Classical Heisenberg spins on the two-sublattice honeycomb lattice, with J₁, J₂, J₂′ and J₄

The infinite two-sublattice honeycomb lattice consists of the integer points (x, y) with x − y ≡ 1 (type A) or 2 (type B) mod 3, with metric R² = x² + xy + y². Each site has a classical unit vector S in three dimensions, and H = Σ J Sᵢ·Sⱼ, counting each pair once, with couplings labelled by symmetry class.

class | R² | example | pairs per site
1 | 1 | (1,0) to (0,1), A–B | 3/2
2 | 3 | (1,0) to (0,2), A–A | 3/2
2′ | 3 | (2,0) to (0,1), B–B | 3/2
4 | 7 | (−2,0) to (0,1), A–B | 3

Bound the ground-state energy per site, E₀, for (J₁, J₂, J₂′, J₄) = (−8, 2, 4, −1), (−12, 8, 3, 9), (8, 7, 5, 4) and (8, 2, 3, −2).

Decimal bounds are rounded outwards (lower ones down, upper ones up). Gaps come from the printed bounds.

The Luttinger–Tisza method relaxes |S| = 1 on every site to ⟨|S|²⟩ = 1 on average. The energy is then a quadratic form in Fourier modes, so E₀ ≥ min λ(k), where λ is the lowest eigenvalue of Λ = ½ Σ J e^(ik·r), summed over the separations r from one sublattice to another. Here k·r = ux + vy, and the sublattices are those of (1,0) and (0,1). The nonzero upper entries are
Λ₁₁ = J₂(cos(2u−v) + cos(u+v) + cos(u−2v))
Λ₁₂ = (1/2)J₁(e^(iu) + e^(−iv) + e^(i(−u+v))) + (1/2)J₄(e^(i(3u−v)) + e^(i(2u+v)) + e^(i(u−3v)) + e^(i(−u−2v)) + e^(i(−2u+3v)) + e^(i(−3u+2v)))
Λ₂₂ = J₂′(cos(2u−v) + cos(u+v) + cos(u−2v))

Symmetric points of the zone, with some exact eigenvalues, are:
k₁ = (0°, 0°)
k₂ = (120°, 0°): −3J₂′/2, −3J₂/2
k₃ = (120°, 60°)

For (−8, 2, 4, −1), in terms of each class's mean C = ⟨Sᵢ·Sⱼ⟩, the energy per site is E = −12C₁ + 3C₂ + 6C₂′ − 3C₄ ≥ −24. A squared sum of the spins a, b, c, … of a cluster is never negative, and averaging it over the cluster's symmetry images constrains these means. Brackets give the classes of its pairs. Elaborate squares can do better than simple ones, but are listed only where they match the best bound from λ.
On the centred triangle a (1,−1), b (1,0), c (2,0), d (0,1) [ab, bc, bd in class 1; ac, ad, cd in 2′], ⟨|a − b + c + d|²⟩ = 4 − 6C₁ + 6C₂′, so L₁ = 2 − 3C₁ + 3C₂′ ≥ 0.
On the parallelogram a (1,0), b (2,0), c (−1,1), d (0,1) [ab, ad, cd in 1; ac in 2; bd in 2′; bc in 4], ⟨|a − b + c − d|²⟩ = 4 − 6C₁ + 2C₂ + 2C₂′ − 2C₄, so L₂ = 2 − 3C₁ + C₂ + C₂′ − C₄ ≥ 0. So E + 8 = L₁ + 3L₂ ≥ 0.
In floating point, λ = −6.2971, −6, −8.0990 at the symmetric points. The least found is −8.0990, at k₃. That is weaker than the bound so far. The eigenvector at (120°, 60°) would need |S|² = (0.80, 1.20) on the sublattices.
Lyons and Kaplan fix ⟨|S|²⟩ on each type of site, so a shift of Λ’s diagonal that sums to zero costs unit spins nothing. Adding −1 on A and 1 on B lifts the least λ to −8, at k₃.
Collinear spins at azimuth k·r + φ on the site at r (one φ for each sublattice), with k = (120°, 60°), φ = (0°, 60°), all at polar angle 90° (as whenever none is given), have C = (1/3, −1/3, −1/3, 1/3) and E = −8. So E₀ = −8. Relative to the size of the upper bound, the gaps were 200% (bonds) and 0 (squares).

For (−12, 8, 3, 9), E = −18C₁ + 12C₂ + (9/2)C₂′ + 27C₄ ≥ −123/2.
On a (0,−1), b (1,0), c (2,0), d (−1,1) [bc in 1; ab, ad, bd in 2; ac, cd in 4], L₃ = ⟨|a − b + 2c + d|²⟩ = 7 − 4C₁ − 2C₂ + 8C₄ ≥ 0.
On the centred triangle a (1,0), b (−1,1), c (0,1), d (0,2) [ac, bc, cd in 1; ab, ad, bd in 2], ⟨|a + b − c + d|²⟩ = 4 − 6C₁ + 6C₂, so L₄ = 2 − 3C₁ + 3C₂ ≥ 0.
On (1,0), (3,1), (0,2) [ac in 2; ab, bc in 4], L₅ = ⟨|a + b + c|²⟩ = 3 + 2C₂ + 4C₄ ≥ 0. So E + 119/4 = (3/2)L₁ + (3/2)L₃ + (5/2)L₄ + (15/4)L₅ ≥ 0.
Here λ = 4.7846, −12, −9.4051 at the symmetric points. The least found is −23.0057, at k = (42.4°, −42.4°). A grid of N steps along each reciprocal period misses at most B(2π/N)²/8, where B sums bounds on Λ's second derivatives in those phases. With B = 124, the grids N = 8, 64, 8192 (refined only where needed, in interval arithmetic) have the least λ = −22.5690, −22.9982, −23.00568, and so prove E₀ ≥ −32.2, −23.15, −23.0057, in 0.1 s.
Adding 51/100 on A and −51/100 on B lifts the least λ to −22.9997, at k = (84.7°, 42.3°). With B = 124, the grid N = 8192 has the least λ = −22.99968, and so proves E₀ ≥ −22.9997.
Coplanar spins with k = (84.7°, 42.3°), φ = (0°, −28.2°) have C = (0.40597, −0.06834, −0.06834, −0.53943) and E ≤ −22.9996. So −22.9997 ≤ E₀ ≤ −22.9996. The gaps were 167% (bonds), 29% (squares), 0.027% (Luttinger–Tisza) and 0.00043% (Lyons–Kaplan, all from the grid and rounding).

For (8, 7, 5, 4), E = 12C₁ + (21/2)C₂ + (15/2)C₂′ + 12C₄ ≥ −42.
On a (1,−1), b (−1,0), c (0,1), d (0,2) [cd in 1; ab, ac, bc in 2′; ad, bd in 4], ⟨|a + b + c + d|²⟩ = 4 + 2C₁ + 6C₂′ + 4C₄, so L₆ = 2 + C₁ + 3C₂′ + 2C₄ ≥ 0.
On the sites of L₄, ⟨|a + b + c + d|²⟩ = 4 + 6C₁ + 6C₂, so L₇ = 2 + 3C₁ + 3C₂ ≥ 0.
On the sites of L₃, ⟨|a + b + c + d|²⟩ = 4 + 2C₁ + 6C₂ + 4C₄, so L₈ = 2 + C₁ + 3C₂ + 2C₄ ≥ 0.
On a (0,−1), b (1,0), c (2,0), d (−1,1), e (0,2) [bc in 1; ab, ad, bd, be, de in 2; ce in a further class 3, with R² = 4; ac, cd in 4; ae in a further class 5, with R² = 9], ⟨|a + b + 2c + d − e|²⟩ = 8 + 4C₁ + 2C₂ + 8C₄ − 4C₃ − 2C₅, so 4 + 2C₁ + C₂ + 4C₄ − 2C₃ − C₅ ≥ 0. On a (1,0), b (2,0), c (0,1), d (0,2), e (1,2), f (1,3) [ab, ac, cd, de, ef in 1; ad, df in 2; bc, be, ce in 2′; ae, bd in 3; bf, cf in 4; af in 5], ⟨|a + b + 2c + d + e + 2f|²⟩ = 12 + 16C₁ + 6C₂ + 10C₂′ + 12C₄ + 4C₃ + 4C₅, so 6 + 8C₁ + 3C₂ + 5C₂′ + 6C₄ + 2C₃ + 2C₅ ≥ 0. On a (1,−1), b (1,0), c (2,0), d (0,1), e (2,1), f (0,2) [ab, bc, bd, ce, df in 1; be, bf, ef in 2; ac, ad, cd in 2′; cf, de in 3; ae, af in 4], ⟨|3a + 3b + c + d + 2e + 2f|²⟩ = 28 + 38C₁ + 32C₂ + 14C₂′ + 24C₄ + 8C₃, so 14 + 19C₁ + 16C₂ + 7C₂′ + 12C₄ + 4C₃ ≥ 0. Adding these three with weights 4, 2 and 1 cancels C₃ and C₅ and leaves L₉ = 42 + 43C₁ + 26C₂ + 17C₂′ + 40C₄ ≥ 0. So E + 14 = (33/20)L₆ + (17/20)L₇ + (27/20)L₈ + (3/20)L₉ ≥ 0.
Here λ = −6.1868, −21/2, −14.0623 at the symmetric points. The least found is −14.0623, at k₃. That is weaker than the bound so far. The eigenvector at (120°, 60°) would need |S|² = (1.12, 0.88) on the sublattices.
Adding 1 on A and −1 on B lifts the least λ to −14, at k₃.
Collinear spins with k = (120°, 60°), φ = (0°, −120°) have C = (−1/3, −1/3, −1/3, −1/3) and E = −14. So E₀ = −14. The gaps were 200% (bonds) and 0 (squares).

For (8, 2, 3, −2), E = 12C₁ + 3C₂ + (9/2)C₂′ − 6C₄ ≥ −51/2.
On the sites of L₁, ⟨|a + b + c + d|²⟩ = 4 + 6C₁ + 6C₂′, so L₁₀ = 2 + 3C₁ + 3C₂′ ≥ 0.
On the sites of L₃, L₁₁ = ⟨|b + 2c − a − d|²⟩ = 7 + 4C₁ − 2C₂ − 8C₄ ≥ 0. So E + 45/4 = (3/2)L₇ + (3/2)L₁₀ + (3/4)L₁₁ ≥ 0.
Here λ = 1.3153, −9/2, −4.5616 at the symmetric points. The least found is −9.5800, at k = (73.6°, 0°). With B = 36, the grids N = 8, 64, 8192 have the least λ = −9.3808, −9.5788, −9.57996, and so prove E₀ ≥ −12.2, −9.623, −9.5800.
Adding −7/50 on A and 7/50 on B lifts the least λ to −9.5789, at k = (73.6°, 0°). With B = 36, the grid N = 8192 has the least λ = −9.57888, and so proves E₀ ≥ −9.5789.
Coplanar spins with k = (0°, 73.6°), φ = (0°, 180°) have C = (−0.52156, −0.09196, −0.09196, 0.43841) and E ≤ −9.5788. So −9.5789 ≤ E₀ ≤ −9.5788. The gaps were 166% (bonds), 17% (squares), 0.013% (Luttinger–Tisza) and 0.0010% (Lyons–Kaplan, all from the grid and rounding).